Gap at charge neutrality of a Dirac cone in an oblique superlattice with plane group p2

In the infinite plane, H = σ·p + U + mσz with p = −i∇ and

U = 0.3 C₁ − 0.2 C₂
m = 0.5
C₁ = cos x
C₂ = cos(x − y)

The coordinates are the phases of the reciprocal basis vectors b₁ and b₂, the second anticlockwise of the first, and energies are in units of ħ|b₁| times the cone's velocity. Reciprocal vectors G = (h, j) have integer entries, and |G|² = h² + 0.5hj + 2j². Number the bands in order as …, −1, 1, …, continuing from the bare cones. Bound Δ = min E₁(k) − max E₋₁(k). Γ is the point k = 0.

Bounds, including those on ‖W‖ and |k| below, are rounded outwards (lower ones down, upper ones up). Percentages and bounds on Δ come from the printed numbers.

Term-by-term estimates bound the two entries of W = U + mσz: 0 ≤ 0.5 + 0.3 C₁ − 0.2 C₂ ≤ 1 and −1 ≤ −0.5 + 0.3 C₁ − 0.2 C₂ ≤ 0. So ‖W‖ ≤ 1.

H has no lowest level, so a truncated matrix A gives no bound by itself. In the window |E| < 0.9, and for |k| ≤ 0.804, an omitted wave keeps a margin d = |G| − 0.804 − 1 − 0.9. If every d is positive, the omitted block of H − E has an inverse between ±1/d, even while W is being switched on. So by the Schur complement, with N states kept, bands −1 and 1 lie between levels N/2 and N/2 + 1 of A − R and the same levels of A + R, where R = Σ W|p⟩⟨p|W/d over the omitted states. A bound counts only if it falls inside the window. Where a coarse search puts the edges:

states | least d | E₋₁ at (0, 0), in A | certified | E₁ at (0, 0), in A | certified
22 | (√5 − 0.804) − 1.9 ≈ −0.47 | −0.4498 | no bound | 0.4498 | no bound
46 | (√10 − 0.804) − 1.9 ≈ 0.46 | −0.44893 | [−0.44918, −0.44868] | 0.44893 | [0.44868, 0.44918]

In A, E₋₁ is too low with 22 states, and E₁ is too high with 22 states. The lattice's symmetries, with the spin turned to match, leave 1/2 of the zone, a polygon with corners (4/31, −16/31), (−4/31, 16/31), (19/31, −14/31), (12/31, 14/31) and (12/31, −17/31).

k | bare cones | E₋₁ | E₁
(0, 0) | 0, 0 | [−0.450, −0.448] | [0.448, 0.450]
(1/2, 0) | −0.50, 0.50 | [−0.578, −0.576] | [0.576, 0.578]
(0, 1/2) | −0.71, 0.71 | [−0.757, −0.751] | [0.751, 0.757]
(1/2, −1/2) | −0.79, 0.79 | [−0.790, −0.772] | [0.772, 0.790]
(4/31, −16/31) | −0.72, 0.72 | [−0.762, −0.754] | [0.754, 0.762]
(19/31, −14/31) | −0.80, 0.80 | [−0.774, −0.765] | [0.765, 0.774]

A is affine in k. On a triangle, the top Ritz value of A + R in the centre's states up to band −1 is convex, and so greatest at a corner. Six triangles give E₋₁ ≤ −0.360:

corners | top Ritz value there
(0, 0), (−4/31, 16/31), (6/31, 7/31) | −0.360, −0.708, −0.550
(4/31, −16/31), (0, 0), (12/31, 14/31) | −0.444, −0.422, −0.467
(4/31, −16/31), (19/31, −14/31), (8/31, −1/31) | −0.703, −0.734, −0.403
(4/31, −16/31), (19/31, −14/31), (12/31, −17/31) | −0.726, −0.738, −0.759
(6/31, 7/31), (−4/31, 16/31), (12/31, 14/31) | −0.548, −0.713, −0.741
(8/31, −1/31), (19/31, −14/31), (12/31, 14/31) | −0.487, −0.547, −0.522

For E₁, add to A − R a large multiple of the projector on the centre's states up to band −1. By its rank, the least eigenvalue is still at most the level that bounds E₁. That is concave, and so least at a corner. Six triangles give E₁ ≥ 0.359:

corners | least eigenvalue there
(0, 0), (−4/31, 16/31), (6/31, 7/31) | 0.359, 0.706, 0.550
(4/31, −16/31), (0, 0), (12/31, 14/31) | 0.437, 0.422, 0.461
(4/31, −16/31), (19/31, −14/31), (8/31, −1/31) | 0.702, 0.733, 0.402
(4/31, −16/31), (19/31, −14/31), (12/31, −17/31) | 0.726, 0.737, 0.759
(6/31, 7/31), (−4/31, 16/31), (12/31, 14/31) | 0.548, 0.712, 0.740
(8/31, −1/31), (19/31, −14/31), (12/31, 14/31) | 0.487, 0.542, 0.516

Conversely, E₋₁ ≥ −0.44918 at Γ and E₁ ≤ 0.44918 there too, so Δ ≤ 0.89836. The slack is the distance to that, as a share of its size. Now bisect the worst cell repeatedly, each half keeping its parent's bound if that is better.

triangles | max E₋₁ ≤ | min E₁ ≥ | Δ ≥ | slack | time
6 + 6 | −0.360 | 0.359 | 0.719 | 20% | 74 ms
24 + 24 | −0.440 | 0.440 | 0.880 | 2.0% | 0.3 s
100 + 100 | −0.44868 | 0.44868 | 0.89736 | 0.11% | 1.2 s

So 0.89736 ≤ Δ ≤ 0.89836. Discarding the cells whose bounds rule them out puts the maximum within 0.06 of Γ and the minimum within 0.06 of Γ, up to symmetry.